Weighted cluster bounds for the Kondo lattice model on the dimerized chain at n = 1/3

Spin-½ electrons move on an infinite one-dimensional lattice with sites A and B in each cell. Each site i also has a localized spin ½, labelled i′. Each cell's bonds, with the far end's cell offset in brackets, are of two types:
  α (strong): A–B, with t = 1
  β (weak): B–A(1), with t = 0.8
Each site has two bonds.

  H = −Σ_bonds t T_ij + Σ_sites J_K S_i·S_i′,

with T_ij = Σ_σ (c†_iσ c_jσ + h.c.), n_i = n_i↑ + n_i↓ and S_i the spin at i. Here J_K = −2. There are n = 1/3 electrons per site, or 2/3 per cell, and e is the ground-state energy per site. How well do clusters of 2 to 5 sites, and stars, bound e from below?

Bounds are rounded outwards (lower ones down, upper ones up), and levels are rounded down unless marked “about”. Unless stated otherwise, gaps and percentages come from the printed numbers.

Single bonds. Sharing each site's terms equally among its bonds writes H − μ Σ n_i, with μ = −2.1, as a sum of two-site operators h.
  α, 1 per cell: h = −T_12 − (S_1·S_1′ + S_2·S_2′) + 1.05(n_1 + n_2). With N = 0 to 4 electrons the lowest levels are 0, −0.2, −0.0237, 1.9 and 4.2.
  β, 1 per cell: h = −0.8 T_12 − (S_1·S_1′ + S_2·S_2′) + 1.05(n_1 + n_2). The levels are 0, 0, 0.3574, 2.1 and 4.2.
A cell has ⟨Σ n_i⟩ = 2/3, so e ≥ [−0.2 + 0 − 2.1 × 2/3]/2 = −0.8000.

Stars. Give each site its own terms, with μ = −1.5, and half of each of its bonds. Its neighbours then enter through a single orbital 2, with hopping ½√(Σt²).
  Σt² = 1² + 0.8², so h = −√0.41 T_12 − 2 S_1·S_1′ + 1.5 n_1, with lowest levels 0, 0.5 − 0.1√66 ≥ −0.3125, −0.5293, 2 − 0.1√141 ≥ 0.8125 and 3 for N = 0 to 4.
So e ≥ [2 × (−0.5293) − 1.5 × 2/3]/2 = −1.0293.

Upper bounds come from trial states. Uncorrelated sites, filled at random so as to minimize just the on-site terms, have energy −1/6. A Fermi sea among frozen local spins (hardly any net spin) gives e ≤ −0.6654. Matrix-product states of bond dimension 16, 40 and 100 give e ≤ −0.6746, −0.6770 and −0.6774. A gap is the distance from a lower bound to −0.6774, relative to the energy −1/6 + 0.6774 ≈ 0.5107 gained over the uncorrelated sites.

Anderson's clusters. Averaging a ground state over the lattice's symmetries keeps its energy and gives equivalent terms equal means. All sites are equivalent. So if a cluster operator h has the same total coefficient, for each type of term, as one cell of H − μ Σ n_i, then 2e − (2/3)μ = ⟨h⟩, which is at least the lowest level λ of h over all sectors of particle number and Sᶻ. Each bound has its own best μ, and a cluster's means refer to a mixture of the lowest states of h with the right density. The table gives the lower bound on e when each total is shared equally, and when the shares are optimized. Sites are named by position, so B1 is site B of cell 1.
row | sites | bonds | largest sector | equal weights | optimized | gap | seconds
(a) | A0 B0 A1 | 1α 1β | 56 | −0.8070 | −0.7667 | 17% | <0.1
(b) | A0 B0 A1 B1 | 2α 1β | 346 | −0.8059 | −0.7234 | 9.0% | 0.3
(c) | A0 B0 A1 B1 A2 | 2α 2β | 2252 | −0.7512 | −0.7070 | 5.8% | 4
Optimized, (b) with 4 sites beats every equal-weight row.

Number the sites as listed, from 1. Row (a) has bonds α 12, β 23. Its optimized weights, at μ = −1.72, round to
  h = −T_12 − 0.8 T_23 − 1.38 S_1·S_1′ − 1.19 S_2·S_2′ − 1.43 S_3·S_3′ + 0.96 n_1 + 1.71 n_2 + 0.77 n_3.
With 0, 1, 2, … electrons the lowest levels are about 0.00, −0.387, −0.384, 0.28, 1.44, 3.92, 6.88. The proved minimum gives e ≥ [−0.3867 − 1.72 × 2/3]/2 ≥ −0.7667.

Row (b) has bonds α 12 34, β 23. In its certificate, at μ = −1.76, h is the sum over rows of the coefficient times the average of the operators.
operators | equal share | mean at equal shares (uncertified) | optimized coefficient, rounded
S_i·S_i′, total −4:
  S_1·S_1′, S_4·S_4′ | 1/2 | 0.03 | −0.77
  S_2·S_2′, S_3·S_3′ | 1/2 | 0.10 | −3.23
n_i, total 3.52:
  n_1, n_4 | 1/2 | 0.14 | 0.77
  n_2, n_3 | 1/2 | 0.53 | 2.75
The terms that leave no choice add −(T_12 + T_34)/2 − 0.8 T_23.
The levels are about 0.00, −0.273, −0.273, −0.06, 0.23, 1.09, 2.14, 4.35, 7.04. The proved minimum gives e ≥ [−0.2735 − 1.76 × 2/3]/2 ≥ −0.7235. Keeping more decimals of the minimum gives −0.7234. Equal weights let ⟨n_2⟩ exceed ⟨n_1⟩ by 0.39, and the optimum brings both to about 0.33.

Reweighting (b) gains 0.0825, or 64% of its gap at equal weights. By the unrounded bounds of separate runs, reweighting only n_i gives 96% of that gain and only S_i·S_i′ gives 50%.

The gap 0.0460 of (b) splits among the terms of H by the difference of their uncertified means:
term | coefficient per site | mean in the bound | in the best trial state | part of the gap
T_ij on α bonds | −0.5 | 0.64893 | 0.61273 | 0.018
T_ij on β bonds | −0.4 | 0.63826 | 0.57236 | 0.026
S_i·S_i′ | −2 | 0.07180 | 0.07105 | 0.002

Result: −0.7070 ≤ e ≤ −0.6774, a gap of 5.8%. The lower bound comes from row (c), by a separate certificate that is not shown. The best mean-field energy found, −0.6654, is too high by 0.0120 to 0.0416.